Testing eight moments of two boson modes

The a are boson annihilation operators. Does any state have these means?
  (a) ⟨a₁²⟩ = 0.2, ⟨a₁⁴⟩ = 0, ⟨a₁a₂⟩ = 0.2, ⟨a₁³a₂⟩ = 0.5, ⟨a₁†a₁⟩ = 1.3, ⟨a₁†²a₁²⟩ = 0.1, ⟨a₁†a₂†a₁²⟩ = 0.2, ⟨a₁†a₂†a₁a₂⟩ = 0.4
  (b) ⟨a₁²⟩ = 0.3, ⟨a₁⁴⟩ = 0, ⟨a₁a₂⟩ = −0.05, ⟨a₁³a₂⟩ = 0.1, ⟨a₁†a₁⟩ = 0.6, ⟨a₁†²a₁²⟩ = 0.2, ⟨a₁†a₂†a₁²⟩ = 0.2, ⟨a₁†a₂†a₁a₂⟩ = 0.25
  (c) ⟨a₁²⟩ = 0.36, ⟨a₁⁴⟩ = 0.1, ⟨a₁a₂⟩ = 0.02, ⟨a₁³a₂⟩ = −0.3, ⟨a₁†a₁⟩ = 0.32, ⟨a₁†²a₁²⟩ = 0.32, ⟨a₁†a₂†a₁²⟩ = 0.14, ⟨a₁†a₂†a₁a₂⟩ = 0.08
  (d) ⟨a₁²⟩ = −0.16, ⟨a₁⁴⟩ = 0, ⟨a₁a₂⟩ = −0.32, ⟨a₁³a₂⟩ = 0, ⟨a₁†a₁⟩ = 0.84, ⟨a₁†²a₁²⟩ = 0.16, ⟨a₁†a₂†a₁²⟩ = 0.32, ⟨a₁†a₂†a₁a₂⟩ = 0.64

(a) For A = x₁ + x₂·a₁†² + x₃·a₁² + x₄·a₁a₂ with real x, every state has ⟨A†A⟩ = xᵀMx ≥ 0. Here Mᵢⱼ is the real part of ⟨Oᵢ†Oⱼ⟩, for the operators O in A. The given means are real, so the adjoint of each operator has the same mean:
  M₁₁ = 1; M₁₂ = ⟨a₁²⟩; M₁₃ = ⟨a₁²⟩; M₁₄ = ⟨a₁a₂⟩
  M₂₂ = 2 + 4⟨a₁†a₁⟩ + ⟨a₁†²a₁²⟩; M₂₃ = ⟨a₁⁴⟩; M₂₄ = ⟨a₁³a₂⟩
  M₃₃ = ⟨a₁†²a₁²⟩; M₃₄ = ⟨a₁†a₂†a₁²⟩
  M₄₄ = ⟨a₁†a₂†a₁a₂⟩
With the given numbers, M = [[1, 0.2, 0.2, 0.2], [0.2, 7.3, 0, 0.5], [0.2, 0, 0.1, 0.2], [0.2, 0.5, 0.2, 0.4]]. No principal 2 × 2 minor is negative. Completing squares,
  10xᵀMx = (2x₁ + x₃ + 2x₄)² + (2/3)(3x₁ + x₂ − x₄)² + (1/651)(217x₂ + 17x₄)² − (241/217)x₄².

The squared forms are independent, so a negative coefficient makes xᵀMx negative for some x, and no state has these means. For example, A = 1 + 2a₁a₂ − 5a₁² demands 1 + 4⟨a₁a₂⟩ − 10⟨a₁²⟩ + 4⟨a₁†a₂†a₁a₂⟩ − 20⟨a₁†a₂†a₁²⟩ + 25⟨a₁†²a₁²⟩ ≥ 0, but 1 + 4·0.2 − 10·0.2 + 4·0.4 − 20·0.2 + 25·0.1 = −0.1.

(b) With the given numbers, M = [[1, 0.3, 0.3, −0.05], [0.3, 4.6, 0, 0.1], [0.3, 0, 0.2, 0.2], [−0.05, 0.1, 0.2, 0.25]]. Completing squares,
  20xᵀMx = (3x₁ + 2x₃ + 2x₄)² + (−7x₁ + 2x₂ + x₄)² + (2/11)(5x₁ + 22x₂)² − (468/11)x₁².

No state has these means: A = 1 + a₁a₂ − 2a₁² demands 1 + 2⟨a₁a₂⟩ − 4⟨a₁²⟩ + ⟨a₁†a₂†a₁a₂⟩ − 4⟨a₁†a₂†a₁²⟩ + 4⟨a₁†²a₁²⟩ ≥ 0, but 1 + 2·(−0.05) − 4·0.3 + 0.25 − 4·0.2 + 4·0.2 = −0.05.

(c) With the given numbers, M = [[1, 0.36, 0.36, 0.02], [0.36, 3.6, 0.1, −0.3], [0.36, 0.1, 0.32, 0.14], [0.02, −0.3, 0.14, 0.08]]. Completing squares,
  50xᵀMx = (1/4)(x₁ − 15x₂ + 7x₃ + 4x₄)² + (5/12)(13x₁ + 25x₂ + 3x₃)² − (31/6)(2x₁ + 11x₂)² + (977/2)x₂².

No state has these means: A = 1 + 4a₁a₂ − 3a₁² demands 1 + 8⟨a₁a₂⟩ − 6⟨a₁²⟩ + 16⟨a₁†a₂†a₁a₂⟩ − 24⟨a₁†a₂†a₁²⟩ + 9⟨a₁†²a₁²⟩ ≥ 0, but 1 + 8·0.02 − 6·0.36 + 16·0.08 − 24·0.14 + 9·0.32 = −0.2.

(d) With the given numbers, M = [[1, −0.16, −0.16, −0.32], [−0.16, 5.52, 0, 0], [−0.16, 0, 0.16, 0.32], [−0.32, 0, 0.32, 0.64]]. Completing squares,
  25xᵀMx = (2/69)(−2x₁ + 69x₂)² + 4(−x₁ + x₃ + 2x₄)² + (1441/69)x₁².

No square has a negative coefficient, which proves nothing by itself. But the means are those of (−2 + a₁† + 4a₁†a₂† + a₁†² + a₂†²)|0⟩, of squared norm 25.